Using the spin of an open shell in a 2-RDM bound: 5 electrons in 6 orbitals of the carbon dioxide anion with its O1–C and C–O3 bonds stretched to 1.45 Å

The carbon dioxide anion (CO₂⁻, SMILES O=[C][O-], with its heavy atoms numbered from the left), with its O1–C and C–O3 bonds stretched from 1.25 to 1.45 Å. We keep 5 electrons in 6 delocalized ROHF/6-31G* orbitals of the doublet, named by their main parts, and freeze the other 18. Filled in the mean field: 1 = σ(C–O3) + σ(O1–C), 2 = σ(C–O3) − σ(O1–C). Half filled: 3 = σ*(O1–C–O3). Empty: 4 = π*(O1–C–O3), 5 = σ*(O1–C) − σ*(C–O3), 6 = σ*(O1–C) + σ*(C–O3).

H = Σ h_pq E_pq + ½ Σ (pq|rs)(E_pq E_rs − δ_qr E_ps), where E_pq = a_p†a_q + b_p†b_q, and a and b annihilate up and down electrons. Our bounds are for this finite model, defined by these rounded integrals, with h_pq = h_qp, (pq|rs) = (qp|rs) = (rs|pq) and all others zero. All energies are in millihartree.
h11 = −2624, h22 = −2451, h33 = −1877, h44 = −1899, h55 = −1677, h66 = −1560, h13 = 48, h15 = 159, h26 = −185, h35 = 71
(11|11) = 546, (11|22) = 541, (11|33) = 467, (11|44) = 497, (11|55) = 528, (11|66) = 536, (22|22) = 567, (22|33) = 448, (22|44) = 470, (22|55) = 527, (22|66) = 544, (33|33) = 516, (33|44) = 462, (33|55) = 427, (33|66) = 484, (44|44) = 525, (44|55) = 484, (44|66) = 498, (55|55) = 577, (55|66) = 519, (66|66) = 570
(12|12) = 190, (13|13) = 67, (14|14) = 52, (15|15) = 88, (16|16) = 65, (23|23) = 46, (24|24) = 12, (25|25) = 81, (26|26) = 119, (34|34) = 34, (35|35) = 27, (36|36) = 65, (45|45) = 40, (46|46) = 22, (56|56) = 105
(11|13) = 7, (11|15) = −45, (11|26) = 48, (11|35) = −13, (22|13) = 35, (22|15) = −1, (22|26) = 6, (22|35) = 11, (33|13) = −58, (33|15) = −18, (33|26) = 58, (33|35) = −24, (44|13) = −26, (44|15) = −59, (44|26) = 64, (44|35) = −18, (55|13) = 46, (55|15) = −43, (55|26) = 3, (55|35) = −11, (66|13) = −2, (66|15) = −22, (66|26) = 47, (66|35) = −3
(12|16) = −10, (12|23) = 68, (12|25) = 82, (12|36) = −88, (12|56) = −126, (13|15) = 18, (13|26) = −59, (13|35) = 21, (14|34) = −29, (14|45) = −34, (15|26) = −78, (15|35) = 38, (16|23) = −36, (16|25) = −54, (16|36) = 10, (16|56) = 29, (23|25) = 48, (23|36) = −29, (23|56) = −58, (24|46) = 7, (25|36) = −52, (25|56) = −71, (26|35) = −42, (34|45) = 14, (36|56) = 60

How cheaply can we narrow the window on the energy E of the lowest doublet, and how much comes from its spin alone? The variational 2-RDM (two-electron reduced density matrix) lower bound, or bootstrap, is a semidefinite program. Its unknowns are the one- and two-body moments (expectation values), and it minimizes ⟨H⟩ under conditions that the true state meets. The moments that it finds, the minimizer, need not be those of any state. They can be taken real, and averaged over spin rotations and the changes of orbitals' signs that leave H unchanged. For an open shell, averaging over rotations makes the program smaller but the bound weaker. We start with the sum rules ⟨N⟩ = 5, ⟨E_pq N⟩ = 5⟨E_pq⟩ and ⟨S²⟩ = ¾, and with ⟨O†O⟩ ≥ 0 for every O that removes two electrons (the P condition), adds two (Q) or moves one (G). Our plan from the start is to take the state with Sz = S in place of the average over rotations. In the first step we compare that with some cheap conditions, and then we set a target for the gap. At each later step we try further conditions, going on to larger ones, up to a limit, if none gains much. We shortlist them by their results, and from that list keep the cheapest that meets the target, or else the cheapest that gains at least two thirds as much as the best.

For orbital 1, say, α1 = a1†a1, β1 = b1†b1, α1′ = 1 − α1, n1 = E11, m1 = 2 − n1, q1 = n1 − 1, S1 is its spin, and z1, s1 and d1 project on zero, single and double occupation. A configuration lists the number of electrons in each orbital. The upper bound comes from a truncated configuration-interaction (CI) trial state, here CISD (up to two electrons moved from 221000), at −7453.95. Its main configurations, with their weights rounded down, are 221000 97.5%, 111011 0.53%, 201002 0.33%, 210011 0.25%, 201020 0.22%, 021020 0.17%. We build several such states with the help of full CI, which is affordable here, and pick one with a small error. Full CI also guides the search, by showing how much is left to gain. Numbers are computed in floating point unless they are called proved. Proved bounds are rounded outwards. Unproved energies and gains can be off by 1 in their last digit, as we round them so that they add up. Working uses the printed numbers, an expectation value given without working uses the unrounded moments, and a 0 may be a small number rounded.

Step 1. P, Q and G give −7464.94, which leaves a gap of 10.99. We show a few of the moments, rounded, in units of 10⁻⁴. We mostly pick ones that differ a lot from the trial state's, or that a test below depends on.
moment | meaning | trial state | minimizer
n4 | electrons in π*(O1–C–O3) | 41 | 169
q3 | excess electrons in σ*(O1–C–O3) | −13 | −145
z1 | orbital 1 empty | 36 | 108
m1m2 | holes in orbital 1 times holes in orbital 2 | 70 | 281
m1n4 | holes in orbital 1 times electrons in π*(O1–C–O3) | 59 | 262
m1n5 | holes in orbital 1 times electrons in orbital 5 | 154 | 322
E31E62 | electrons from orbital 1 to σ*(O1–C–O3) and from orbital 2 to orbital 6 | 441 | 863
Against the trial state, the minimizer changes the terms of H that move no electrons by +11.8. Among the others, it saves most on moving two electrons from orbitals 1 and 2 to σ*(O1–C–O3) and orbital 6 (−5.7), then a pair from orbital 1 to orbital 5 (−3.7), then a pair from orbital 1 to π*(O1–C–O3) (−3.4).

To find the numbered tests, we scan thousands of simple inequalities and equations at the minimizer, and pick a few that it breaks, favouring short ones with a large estimated gain. For contrast, we sometimes add one that it meets.

(1) An odd number of electrons in orbitals 1, 4 and 5 leaves a net spin. With Y = m1 − n4 − n5 + 1 and T = S1 − S4 + S5, Y + 2Tz is odd, so its square is at least 1, and averaging over rotations gives 3Y² + 4T² ≥ 3.
⟨Y²⟩ = ⟨1 + 3 m1 − n4 − n5 + 2 z1 + 2 d4 + 2 d5 − 2 m1n4 − 2 m1n5 + 2 n4n5⟩ = 10000 + 3(252) − 169 − 287 + 2(108) + 2(81) + 2(101) − 2(262) − 2(322) + 2(31) = 9774
⟨T²⟩ = ⟨¾ s1 + ¾ s4 + ¾ s5 − 2 S1·S4 + 2 S1·S5 − 2 S4·S5⟩ = ¾(36) + ¾(6) + ¾(86) − 2(−1) + 2(−10) − 2(7) = 64
⟨3Y² + 4T² − 3⟩ = 3(9774) + 4(64) − 30000 = −422, which is impossible. The trial state gives 723.

Erdahl's T2 condition is ⟨O†O + OO†⟩ ≥ 0 for any sum O of products of a creator followed by two annihilators. The three-body terms cancel.
(2) This tests the amplitude for moving two electrons from orbitals 2 and 5 to orbitals 1 and 6 with the T2 operators u = b1†a1b6, v = b1†a2b5 and w = a3†a1a2, writing (u,v) for ⟨u†v + vu†⟩.
(u,u) = ⟨α1β1′β6 + α1′β1β6′⟩ = ⟨½ m1 − z1 − ⅔ S1·S6⟩ = ½(252) − 108 − ⅔(28) ≈ −0.7, which is already impossible
(v,v) = ⟨β1′α2β5 + β1α2′β5′⟩ = ⟨½ m2 − ¼ m1m2 + ¼ m1n5 − ¼ m2n5 + ⅓ S1·S2 − ⅓ S1·S5 − ⅓ S2·S5⟩ = ½(286) − ¼(281) + ¼(322) − ¼(365) + ⅓(−25) − ⅓(−10) − ⅓(8) ≈ 54
(w,w) = ⟨α1α2α3′ + α1′α2′α3⟩ = ⟨½ − ¼ m1 − ¼ m2 − ½ q3 + ¼ m1m2 + ¼ m1q3 + ¼ m2q3 + ⅓ S1·S2 − ⅓ S1·S3 − ⅓ S2·S3⟩ = 5000 − ¼(252) − ¼(286) − ½(−145) + ¼(281) + ¼(−66) + ¼(−2) + ⅓(−25) − ⅓(−24) − ⅓(16) ≈ 4986
(u,v) = ⟨a1†b6†b5a2⟩ = ⟨⅓ E12E65 + ⅙ E62E15⟩ = ⅓(164) + ⅙(−108) ≈ 37
(u,w) = ⟨a3†b6†b1a2⟩ = ⟨⅙ E31E62 + ⅓ E61E32⟩ = ⅙(863) + ⅓(203) = 211.5
(v,w) = ⟨−a3†b5†b1a1⟩ = ⟨−½ E31E51⟩ = −½(330) = −165
For O = 19u − 10v − w, (O,O) = 361(−0.7) + 100(54) + 4986 − 380(37) − 38(211.5) + 20(−165) ≈ −15264, which is impossible. The trial state gives 9369. Mixing in 15264/24633 ≈ 62% of the trial state would repair it, so alone it can close at most that much of the gap.

(3) The spin of orbital 6 can couple to orbital 1 only while that holds one electron, and S1·S6 is −¾ in a singlet and ¼ in a triplet. So S1·S6 ≤ ¼ s1.
⟨¼ s1 − S1·S6⟩ = ¼(36) − 28 = −19, which is impossible. The trial state gives 13.6.

T1 is like T2, but for products of three annihilators. T2′ extends T2 by letting each of its two squares add its own single annihilators, on any of the same orbitals, to O. Braces limit O to some orbitals. Three sets in braces give the orbitals for each of O's three factors. Doublet or quartet limits O to that spin. We can ask that a few orbitals have a positive reduced density matrix, with only the electron numbers and spins that the other orbitals can complete. Its higher moments are new unknowns, shared with any other condition on those orbitals.
A condition's cost is its number of Lagrange multipliers: one for an equation or inequality, and r(r + 1)/2 for each spin block with r rows, which makes 2034 for P, Q and G. Its least eigenvalue is that of its matrix at the current minimizer, in the moments' units, with a row for each distinct product of operators. Its gain is the rise in the bound when we add it and solve again. A density matrix has a row for each allowed state. Higher moments are chosen to make the least eigenvalue as large as possible, even where kept conditions share them.
Instead of averaging over rotations, we can take the member |ψ⟩ of the multiplet with Sz = S. Its up and down moments are then separate unknowns, the sum rules say that N↑ − 3, N↓ − 2 and S₊ = Σ a_p†b_p annihilate it, and each block has one change in Sz instead of one spin.
To search for good orbitals for a type of condition, we estimate the gains of many choices, solve with up to three of the most promising, and list the best. Other candidates may just take the orbitals of a numbered test. In all we solve with 16 conditions, and list 11.
condition | cost | least eigenvalue | gain
(2) alone | 1 | – | 1.10
(2) with any coefficients | 6 | −33 | 1.14
density matrix of {1,6} | 15 | −9.5 | 0.44
(3) for every choice of orbitals | 30 | – | 0.51
T2 on {1,6} | 39 | −24 | 0.30
(1) for every choice of orbitals | 60 | – | 0.16
density matrix of {1,4,5} | 104 | −1.4 | 0.17
quartet T1 | 210 | −31 | 1.06
T2′ on {1,3}†{1,5}{2,6} | 387 | −49 | 1.99
density matrix of {1,3,5,6} | 846 | −1.8 | 3.75
P, Q and G for Sz = S | 5772 | – | 6.44
Taking Sz = S gains most in this table, but we put a low cap on the others' cost. Adding all of T1 instead would gain 6.48 at a cost of 2695. As planned, we take Sz = S from now on, and the gap falls to 4.55. We set a target of 1.

Step 2.
moment | meaning | trial state | minimizer
n4 | electrons in π*(O1–C–O3) | 41 | 111
m1n4 | holes in orbital 1 times electrons in π*(O1–C–O3) | 59 | 175
α3 − β3 | spin density of σ*(O1–C–O3) | 9894 | 9818
α4 − β4 | spin density of π*(O1–C–O3) | 0 | 31
E31E62 | electrons from orbital 1 to σ*(O1–C–O3) and from orbital 2 to orbital 6 | 441 | 592

The negative eigenvalues of the whole T1 matrix, over spin orbitals, add up to −673 in those units, with most weight on products of the orbitals 256 (10%), 134 (8%), 236 (7%) and 145 (6%). Those of T2 add up to −3822, led by 2†15 (3%), 5†26 (3%), 1†15 (2%) and 1†25 (2%).

(4) X = β3 + α4 + β5 − β1′ takes integer values, so X(X − 1) ≥ 0.
⟨½X(X − 1)⟩ = ⟨β1′ − β1′β3 − β1′α4 − β1′β5 + β3α4 + β3β5 + α4β5⟩ = 124 − 39 − 55 − 76 + 6 + 8 + 15 = −17, which is impossible. The trial state gives 18.6. So alone it can close at most 17/35.6 ≈ 48% of the gap.

Spin-resolved P, Q and G count only the part of O|ψ⟩ whose spin equals its Sz = M ≥ 0. With O′ = [S₊, O] and O″ = [S₊, O′], its squared norm is ⟨O†O⟩ − ⟨O′†O′⟩/(2M + 2) + ⟨O″†O″⟩/(2(2M + 2)(2M + 3)).
(5) O = a3b4 + b3a4 leads to M = ½, and has O′ = 2 b4b3 and O″ = 0.
⟨O†O⟩ = ⟨β3α4 + α3β4 − 2 a3†b4†b3a4⟩ = 6 + 1 − 2(1) = 5
⟨O′†O′⟩ = ⟨4 β3β4⟩ = 4(15) = 60
So the part with that spin has a squared norm proportional to 3⟨O†O⟩ − ⟨O′†O′⟩ = 3(5) − 60 = −45, which is impossible. The trial state gives 28.4. So alone it can close at most 45/73.4 ≈ 61% of the gap.

(6) In a doublet, the spins of orbitals 1 and 6 are correlated equally along every axis, since S1·S6 − 3 S1z S6z has spin 2, which can't couple ½ to ½.
⟨S1·S6 − 3 S1z S6z⟩ = ⟨½ α1′α6 − ½ β1′α6 − ½ α1′β6 − a1†b6†b1a6 + ½ β1′β6⟩ = ½(39) − ½(76) − ½(32) − (−12) + ½(25) = −10, which is impossible.

(7) An orbital that is empty or doubly occupied acts as a spin ½ (Anderson's pseudospin), which adding a pair flips. W = ¼[(n4 − 1)(n6 − 1) + (E46² + E64²)] is a product of the pseudospins of π*(O1–C–O3) and orbital 6. It is ¼ or −¾ if neither is singly occupied, and otherwise 0. So W ≤ ¼(1 − s6).
⟨¼(1 − s6) − W⟩ = ⟨¼ α4 + ¼ β4 − ¼ α4α6 − ¼ β4α6 − ¼ α4β6 − ¼ β4β6 + ½ α6β6 − a6†b6†b4a4⟩ = ¼(71) + ¼(40) − ¼(26) − ¼(23) − ¼(17) − ¼(5) + ½(55) − 24 = 13.5, so it holds. The trial state gives 23.

The quadrupole sum rules say that all two-body operators of spin 2 have zero expectation in a doublet.
We solve with 21 conditions, and list 12. From a long list like this one we also drop some at random, but never the best of all.
condition | cost | least eigenvalue | gain
(4) alone | 1 | – | 0.04
(5) alone | 1 | – | 0.05
(7) for every choice of orbitals | 30 | – | 0.00
T2 on {3,4} | 116 | −9.2 | 0.03
quadrupole sum rules | 120 | – | 0.34
T1 on {2,3,5,6} | 620 | −27 | 0.41
spin-resolved P | 786 | −9.6 | 0.16
spin-resolved Q | 786 | −9.9 | 0.14
density matrices of {1,3,4}, {1,3,5}, {1,3,6} and {1,5,6} | 872 | – | 0.91
T2′ on {1,5,6}†{6}{1,3,6} | 912 | −16 | 0.15
T2 on {1,2,3}†{1,2}{2,5,6} | 2592 | −23 | 0.75
spin-resolved G | 3294 | −13 | 0.52
We keep the density matrices of {1,3,4}, {1,3,5}, {1,3,6} and {1,5,6}, and the gap falls to 3.64.

Step 3.
moment | meaning | trial state | minimizer
d4 | π*(O1–C–O3) doubly occupied | 21 | 35
m1m2 | holes in orbital 1 times holes in orbital 2 | 70 | 171
m2n6 | holes in orbital 2 times electrons in orbital 6 | 238 | 324
α3 − β3 | spin density of σ*(O1–C–O3) | 9894 | 9838
α4 − β4 | spin density of π*(O1–C–O3) | 0 | 14

The negative eigenvalues of T1 add up to −499, led by 236 (8%), 256 (7%), 226 (6%) and 125 (5%). Those of T2 add up to −2595, led by 5†26 (4%), 1†26 (3%), 3†26 (3%) and 6†26 (3%).

(8) This tests the amplitude for moving a pair from orbital 5 to orbital 6 with the T1 operators u = a2a6b6, v = a2a5b5, w = a2b3a5 and x = b1a2a3.
(u,u) = ⟨α2α6β6 + α2′α6′β6′⟩ = ⟨α2′ − α2′α6 − α2′β6 + α6β6⟩ = 115 − 90 − 59 + 57 = 23
(v,v) = ⟨α2α5β5 + α2′α5′β5′⟩ = ⟨α2′ − α2′α5 − α2′β5 + α5β5⟩ = 115 − 71 − 45 + 72 = 71
(w,w) = ⟨α2β3α5 + α2′β3′α5′⟩ = ⟨α2′ − α2′β3 − α2′α5 + β3α5⟩ = 115 − 35 − 71 + 30 = 39
(x,x) = ⟨β1α2α3 + β1′α2′α3′⟩ = ⟨α3 + β1′α2′ − β1′α3 − α2′α3⟩ = 9895 + 67 − 76 − 79 = 9807
(u,v) = ⟨a6†b6†b5a5⟩ = 40
(u,w) = ⟨−a6†b6†b3a5⟩ = −20
(u,x) = ⟨a6†b6†b1a3⟩ = 124
(v,w) = ⟨b5†b3α2′ − b5†b3α5⟩ = 36 − 34 = 2
(v,x) = ⟨a5†b5†b1a3⟩ = −430
(w,x) = ⟨−a5†b3†b1a3⟩ = 283
For O = 17u − 12v + 11w − x, (O,O) = 289(23) + 144(71) + 121(39) + 9807 − 408(40) + 374(−20) − 34(124) − 264(2) + 24(−430) − 22(283) = −13693, which is impossible. The trial state gives 3196.

(9) X = α4 + β5 − β4 takes integer values, so X(X − 1) ≥ 0.
⟨½X(X − 1)⟩ = ⟨β4 − α4β4 + α4β5 − β4β5⟩ = 35 − 35 + 9 − 16 = −7, which is impossible. The trial state gives 0.

We solve with 22 conditions, and list 12.
condition | cost | least eigenvalue | gain
(9) alone | 1 | – | 0.03
(8) with any coefficients | 10 | −25 | 0.32
(9) for every choice of orbitals | 30 | – | 0.03
quadrupole sum rules | 120 | – | 0.29
T1 on {2}{1,5,6}{3,5,6} | 462 | −27 | 0.44
T2 on {2,3,5}†{6}{2,5,6} | 504 | −22 | 0.15
spin-resolved Q | 786 | −9.7 | 0.09
spin-resolved P | 786 | −4.5 | 0.08
T2 on {3,5,6} | 1422 | −15 | 0.08
T1 on {1,2,3,5,6} | 2660 | −34 | 1.71
spin-resolved G | 3294 | −6.7 | 0.32
T2 on {1,2,3,5,6}†{1,2}{5,6} | 4080 | −16 | 0.50
We keep T1 on {1,2,3,5,6}, and the gap falls to 1.93.

Step 4.
moment | meaning | trial state | minimizer
n4 | electrons in π*(O1–C–O3) | 41 | 86
m2n4 | holes in orbital 2 times electrons in π*(O1–C–O3) | 1 | 94
α3 − β3 | spin density of σ*(O1–C–O3) | 9894 | 9856
α4 − β4 | spin density of π*(O1–C–O3) | 0 | 18
E61E52 | electrons from orbital 1 to orbital 6 and from orbital 2 to orbital 5 | 460 | 505
Against the trial state, the minimizer changes the terms of H that move no electrons by +3.89. Among the others, it saves most on moving two electrons from orbitals 1 and 2 to orbitals 5 and 6 (−0.79), then a pair from orbital 1 to π*(O1–C–O3) (−0.78), then a pair from orbital 2 to orbital 6 (−0.62).

The negative eigenvalues of T1 add up to −94, led by 124 (18%), 134 (11%), 145 (8%) and 146 (7%). Those of T2 add up to −757, led by 6†26 (3%), 1†15 (3%), 1†12 (3%) and 1†16 (3%).

(10) In a doublet, the spins of orbital 2 and σ*(O1–C–O3) are correlated equally along every axis, since S2·S3 − 3 S2z S3z has spin 2, which can't couple ½ to ½.
⟨S2·S3 − 3 S2z S3z⟩ = ⟨½ α2′α3 − ½ β2′α3 − ½ α2′β3 − a2†b3†b2a3 + ½ β2′β3⟩ = ½(98) − ½(109) − ½(32) − 5 + ½(34) = −9.5, which is impossible.

A triangle inequality says that the probabilities of an occupation pattern on three spin orbitals and of its opposite have a nonnegative sum.
We solve with 15 conditions, and list 12.
condition | cost | least eigenvalue | gain
quadrupole sum rules | 120 | – | 0.28
density matrix of {1,4,5} | 218 | – | 0.03
density matrices of all pairs | 390 | – | 0.01
spin-resolved Q | 786 | −0.52 | 0.01
spin-resolved P | 786 | −0.80 | 0.01
all triangle inequalities | 880 | −0.56 | 0.00
T2′ on {1,3}†{1,5}{2,6} | 1262 | −2.7 | 0.03
spin-resolved G | 3294 | −2.4 | 0.09
T2 on {1,3,5,6}†{5,6}{1,2,6} | 4580 | −4.4 | 0.06
all of T1 | 8610 | −13 | 0.53
T2′ on {2,3,5,6} | 9912 | −5.4 | 0.14
T2′ on {1,2,3,5,6}†{1,2,5,6}{1,2,5,6} | 15450 | −8.8 | 0.65
We keep all of T1, and the gap falls to 1.40.

Step 5. The unit is now 10⁻⁵.
moment | meaning | trial state | minimizer
n4 | electrons in π*(O1–C–O3) | 410 | 716
m2n4 | holes in orbital 2 times electrons in π*(O1–C–O3) | 6 | 524
α3 − β3 | spin density of σ*(O1–C–O3) | 98938 | 98624
α4 − β4 | spin density of π*(O1–C–O3) | 0 | 131
E62² | a pair from orbital 2 to orbital 6 | −11355 | −11881

The negative eigenvalues of T2 add up to −2545, led by 6†26 (5%), 5†26 (4%), 1†16 (3%) and 1†15 (3%).

(11) In a doublet, the spins of orbital 2 and π*(O1–C–O3) are correlated equally along every axis, since 3 S2z S4z − S2·S4 has spin 2, which can't couple ½ to ½.
⟨3 S2z S4z − S2·S4⟩ = ⟨−½ α2′α4 + ½ β2′α4 + ½ α2′β4 + a2†b4†b2a4 − ½ β2′β4⟩ = −½(158) + ½(172) + ½(64) + (−1) − ½(130) = −27, which is impossible.

We solve with 10 conditions, and list 9.
condition | cost | least eigenvalue | gain
quadrupole sum rules | 120 | – | 0.11
density matrix of {1,2,4} | 218 | – | 0.01
density matrices of all pairs | 390 | – | 0.00
spin-resolved Q | 786 | −2.9 | 0.01
spin-resolved P | 786 | −4.1 | 0.01
all triangle inequalities | 880 | 4.9 | 0.00
spin-resolved G | 3294 | −12 | 0.06
T2′ on {1,2,3,5,6}†{1,2,5,6}{1,2,5,6} | 15450 | −41 | 0.28
T2 on {1,3,5,6}†{1,5,6}{1,2,3,5,6} | 15852 | −40 | 0.26
We keep T2′ on {1,2,3,5,6}†{1,2,5,6}{1,2,5,6}, and the gap falls to 1.12.

Step 6.
moment | meaning | trial state | minimizer
n4 | electrons in π*(O1–C–O3) | 410 | 597
m2n4 | holes in orbital 2 times electrons in π*(O1–C–O3) | 6 | 313
α2 − β2 | spin density of orbital 2 | 274 | 338
α3 − β3 | spin density of σ*(O1–C–O3) | 98938 | 98716
E51E62 | electrons from orbital 1 to orbital 5 and from orbital 2 to orbital 6 | 9503 | 9764

The negative eigenvalues of T2 add up to −1087, led by 6†26 (5%), 5†26 (4%), 6†25 (4%) and 1†15 (3%).

(12) In a doublet, the spins of σ*(O1–C–O3) and orbital 6 are correlated equally along every axis, since 3 S3z S6z − S3·S6 has spin 2, which can't couple ½ to ½.
⟨3 S3z S6z − S3·S6⟩ = ⟨½ α3α6 − ½ β3α6 − ½ α3β6 + a3†b6†b3a6 + ½ β3β6⟩ = ½(816) − ½(249) − ½(709) + 41 + ½(27) = −16.5, which is impossible.

We solve with 10 conditions, and list 9.
condition | cost | least eigenvalue | gain
quadrupole sum rules | 120 | – | 0.05
spin-resolved Q | 786 | −1.1 | 0.01
spin-resolved P | 786 | −1.6 | 0.01
all triangle inequalities | 880 | 5.5 | 0.00
T2 on {1,2,3} | 1422 | 53 | 0.00
spin-resolved G | 3294 | −8.1 | 0.03
T2 on {1,3,5,6}†{1,5,6}{1,2,3,5,6} | 15852 | −18 | 0.07
T2 on {1,2,3,5,6} | 33350 | −43 | 0.35
T2′ on {1,2,3,5,6} | 36960 | −77 | 0.41
We keep T2 on {1,2,3,5,6}, and the gap falls to 0.77.

That meets the target. All three spin-resolved conditions and the quadrupole sum rules, in place of our additions, would leave 3.53. Leaving out each addition in turn would lose 0.02, 0.00, 0.00, 0.00 and 0.35. So T2′ on {1,2,3,5,6}†{1,2,5,6}{1,2,5,6}, the costliest that the target can spare, could now be dropped, which would save 15450 and leave a gap of 0.77. For comparison, P, Q and G for Sz = S would leave 1.63 with all of T1 at a cost of 8610, or 0.65 with all of T2′ at a cost of 109632.

For the conditions that we kept, the Lagrange multipliers write H as a constant plus terms with nonnegative expectation values (a sum-of-squares certificate, too long to print). Rounding them and the trial state, checking in exact arithmetic and rounding the result outwards proves −7454.73 ≤ E ≤ −7453.95.
Evaluating the certificate in the trial state shows where the remaining gap is, rounded so as to add up: 0.14 in P, 0.04 in Q, 0.13 in G, 0.06 in the density matrices of {1,3,4}, {1,3,5}, {1,3,6} and {1,5,6}, 0.06 in all of T1 and 0.34 in T2 on {1,2,3,5,6}. The other conditions have under 0.01 each. Full CI gives −7454.59, so 0.64 of the gap is the trial state's own error.